Building the Kantorovich potential of three dipoles on 9 sites of a triangular lattice

A finite lattice model has three dipoles, at most one per site. Along two unit vectors at 60°, the sites are A (2,0), B (3,0), C (1,1), D (2,1), E (0,2), F (1,2), G (2,2), H (3,2), J (1,3):

    A B
   C D
  E F G H
     J

The dipolar pair energy 200/r³ is rounded to w = 200, 38, 25, 11, 7 at squared distances r² = 1, 3, 4, 7, 9. The mean occupations are ρ = A 0.35, B 0.25, C 0.75, D 0.35, E 0.35, F 0.35, G 0.25, H 0.15, J 0.2. A plan is a mixture of configurations (lists of occupied sites) with these means, and V is the least mean repulsion of any plan. No quantum state with these occupations has less.

The pair energies are
    B   C   D   E   F   G   H   J
A 200 200 200  25  38  25  11  11
B      38 200  11  25  38  25  11
C         200 200 200  38  11  25
D              38 200 200  38  38
E                 200  25   7  38
F                     200  25 200
G                         200 200
H                              38

Given any potential u on the sites, call a configuration's repulsion minus its sum of u its net energy. If c is the lowest of the 84 net energies, averaging gives V ≥ c + Σ u_i ρ_i. Start from the potential of ρ less the one unit of charge nearest the site (its own first), rounded: u = A 172, B 55, C 256, D 287, E 130, F 273, G 116, H 28, J 50. The lowest is AFH, with c = 74 − 172 − 273 − 28 = −399, so V ≥ −399 + 550.65 = 151.65.

If every lowest configuration has at most k dipoles in a set S, but ρ(S) > k, raising u on S by δ gains δ(ρ(S) − k), until a fuller configuration ties. Each step scans many sets for an S with a large gain. It lists the configurations that are lowest, then one that ties with them soonest and its present net energy.
1. S = C has ρ = 0.75 but gets none from AFH. CDJ has 1 there, at 263 − 256 − 287 − 50 = −330, so δ = 69. Now u = (172, 55, 325, 287, 130, 273, 116, 28, 50), c = −399, V ≥ 203.4.
2. S = ACE has ρ = 1.45 but gets 1 from AFH, CDJ. ACG has 2 there, at 263 − 172 − 325 − 116 = −350, so δ = 49. Now u = (221, 55, 374, 287, 179, 273, 116, 28, 50), c = −448, V ≥ 225.45.
3. S = BE has ρ = 0.6 but gets none from ACG, AFH, CDJ. AEG has 1 there, at 75 − 221 − 179 − 116 = −441, so δ = 7. Now u = (221, 62, 374, 287, 186, 273, 116, 28, 50), c = −448, V ≥ 229.65.
4. S = CE has ρ = 1.1 but gets at most 1 from ACG, AEG, AFH, CDJ. CEG has 2 there, at 263 − 374 − 186 − 116 = −413, so δ = 35. Now u = (221, 62, 409, 287, 221, 273, 116, 28, 50), c = −483, V ≥ 233.15.
5. S = ABCEHJ has ρ = 2.05 but gets 2 from ACG, AEG, CDJ, CEG. BCJ has 3 there, at 74 − 62 − 409 − 50 = −447, so δ = 36. Now u = (257, 98, 445, 287, 257, 273, 116, 64, 86), c = −555, V ≥ 234.95.
6. S = ADFH has ρ = 1.2 but gets at most 1 from ACG, AEG, BCJ, CDJ, CEG. CDH has 2 there, at 249 − 445 − 287 − 64 = −547, so δ = 8. Now u = (265, 98, 445, 295, 257, 281, 116, 72, 86), c = −563, V ≥ 236.55.
7. S = ABCDEF has ρ = 2.4 but gets 2 from ACG, AEG, CDH, CDJ. BCF has 3 there, at 263 − 98 − 445 − 281 = −561, so δ = 2. Now u = (267, 100, 447, 297, 259, 283, 116, 72, 86), c = −567, V ≥ 237.35.
8. S = ADF has ρ = 1.05 but gets 1 from ACG, AEG, BCF, CDH, CDJ. ADE has 2 there, at 263 − 267 − 297 − 259 = −560, so δ = 7. Now u = (274, 100, 447, 304, 259, 290, 116, 72, 86), c = −574, V ≥ 237.7.
9. S = CE has ρ = 1.1 but gets 1 from ACG, ADE, AEG, BCF, CDH, CDJ. CDE has 2 there, at 438 − 447 − 304 − 259 = −572, so δ = 2. Now u = (274, 100, 449, 304, 261, 290, 116, 72, 86), c = −576, V ≥ 237.9.
10. S = ACEFHJ has ρ = 2.15 but gets 2 from ACG, ADE, AEG, BCF, CDE, CDH, CDJ. ACF has 3 there, at 438 − 274 − 449 − 290 = −575, so δ = 1. Now u = (275, 100, 450, 304, 262, 291, 116, 73, 87), c = −578, V ≥ 238.05.
11. S = ABCEHJ has ρ = 2.05 but gets 2 from ACF, ACG, ADE, AEG, BCF, CDE, CDH, CDJ, CFH. ACH has 3 there, at 222 − 275 − 450 − 73 = −576, so δ = 2. Now u = (277, 102, 452, 304, 264, 291, 116, 75, 89), c = −582, V ≥ 238.15.

The lowest configurations can now be mixed into ρ, and such a plan attains the bound:
probability | configuration | repulsion | sum of u
0.25 | BCF | 38 + 25 + 200 = 263 | 845
0.2 | AEG | 25 + 25 + 25 = 75 | 657
0.2 | CDJ | 200 + 25 + 38 = 263 | 845
0.1 | CDE | 200 + 200 + 38 = 438 | 1020
0.1 | CFH | 200 + 11 + 25 = 236 | 818
0.05 | ACG | 200 + 25 + 38 = 263 | 845
0.05 | ACH | 200 + 11 + 11 = 222 | 804
0.05 | ADE | 200 + 25 + 38 = 263 | 845
Hence V = 0.25·263 + 0.2·75 + 0.2·263 + 0.1·438 + 0.1·236 + 0.05·263 + 0.05·222 + 0.05·263 = 238.15, which is 201.33 below the mean field, Σ_{i<j} w_ij ρ_i ρ_j = 439.48. Relative to that 201.33, the gap was 43% initially, 4.2% after step 3, 0.79% after step 6, 0.12% after step 9 and 0.050% after step 10.

An error in the potential leaves the bound valid, at this price:
change | a lowest configuration | change in c | change in Σ u_i ρ_i | loss
u_C + 5 | ACF | −5 | 3.75 | 1.25
u_C − 5 | ADE | 0 | −3.75 | 3.75
u_D + 5 | ADE | −5 | 1.75 | 3.25
u_D − 5 | ACF | 0 | −1.75 | 1.75
u_F + 5 | ACF | −5 | 1.75 | 3.25
u_F − 5 | ACG | 0 | −1.75 | 1.75
u_G + 5 | ACG | −5 | 1.25 | 3.75
u_G − 5 | ACF | 0 | −1.25 | 1.25